When do the charges 1 and −1 bind the state (0,0,4)?

An electron in ℝ³ has H = −½Δ − 1/r_A + 1/r_B in atomic units, with A and B fixed R apart. In ξ = (r_A+r_B)/R and η = (r_B−r_A)/R, that state has axial angular momentum m = 4, no node in ξ and no node in η. We enclose the critical distance R* beyond which its energy E is negative.

Bounds are rounded outwards (lower ones down, upper ones up). Gaps and percentages come from the printed bounds, and the last table's shares are rounded down.

Far apart it is A's n = 5 parabolic state with n₁ = 0 and n₂ = 0, and E ≈ −1/50 + 1/R, whose first two terms cancel at R = 50. By scaling, a level once bound stays so as R grows. At zero energy, 2r_Ar_B·H splits into X = −∂(ξ²−1)∂ + 16/(ξ²−1) and Y = −∂(1−η²)∂ + 16/(1−η²) − 2Rη. X is the hyperbolic plane's Laplacian, with the spectrum [¼, ∞). So there are infinitely many levels with no η node if Y's lowest eigenvalue β is under −¼, and none otherwise.
On series Σ (2l+1)uₗPₗ⁽⁴⁾(η) of associated Legendre functions, Y has the form Σ C(l+4,8)[(2l+1)(l²+l−2R)uₗ² + 2R(l+5)(uₗ−uₗ₊₁)²], C being a binomial. Dropping squares lowers every eigenvalue, setting coefficients to zero raises it, and the negative pivots of Gaussian elimination count a form's negative eigenvalues. Forms are shown rounded, but their pivots come from the exact ones.

Take R = 28, and drop the squares that reach l ≥ 10. Y + 0.25 leaves a tail ≥ 54.2 and this matrix:
l | diagonal | to l+1 | pivot
4 | 182.3 | −504 | 182
5 | 2995 | −5040 | 1601
6 | 24716 | −27720 | 8850
7 | 139219 | −110880 | 52393
8 | 607984 | −360360 | 373327
9 | 1.198×10⁶ | – | 850032
With no negative pivot, β ≥ −0.25, so R* ≥ 28.

Take R = 29, and zero the coefficients with l ≥ 10. Y + 0.25 leaves this matrix:
l | diagonal | to l+1 | pivot
4 | 182.3 | −522 | 182
5 | 2995 | −5220 | 1500
6 | 24716 | −28710 | 6546
7 | 139219 | −114840 | 13305
8 | 607984 | −373230 | −383216
9 | 2.207×10⁶ | – | 2.57×10⁶
With one negative pivot, β < −0.25, so R* < 29.

With R tuned, longer cuts close in on R*:
Legendre terms | R* ≥ | R* < | gap/R* | time
2 | 14.5 | 41.1 | 92% | 2 ms
4 | 24.6 | 29.3 | 16% | 2 ms
6 | 28.742 | 28.798 | 0.19% | 5 ms
8 | 28.79310 | 28.79322 | 0.00042% | 7 ms
10 | 28.7932044 | 28.7932046 | 6.9×10⁻⁷% | 5 ms
The estimate 50 was 74% too large. Only the dipole moment matters, so for any pair ±q its critical value is between 73.18 and 73.19 debye, at 2.541746 debye to the atomic unit.

Past 28.8, separation at E < 0 encloses the energy:
R | E | share of −1/50, at least | large-R series
32 | [−7.10×10⁻⁵, −7.09×10⁻⁵] | 0.35% | 0.0113
37 | [−0.000647, −0.000646] | 3.2% | 0.00703
46 | [−0.00241, −0.00240] | 12% | 0.00174
58 | [−0.00485, −0.00484] | 24% | −0.00276
86 | [−0.00900, −0.00899] | 44% | −0.00837
140 | [−0.0130, −0.0129] | 64% | −0.0129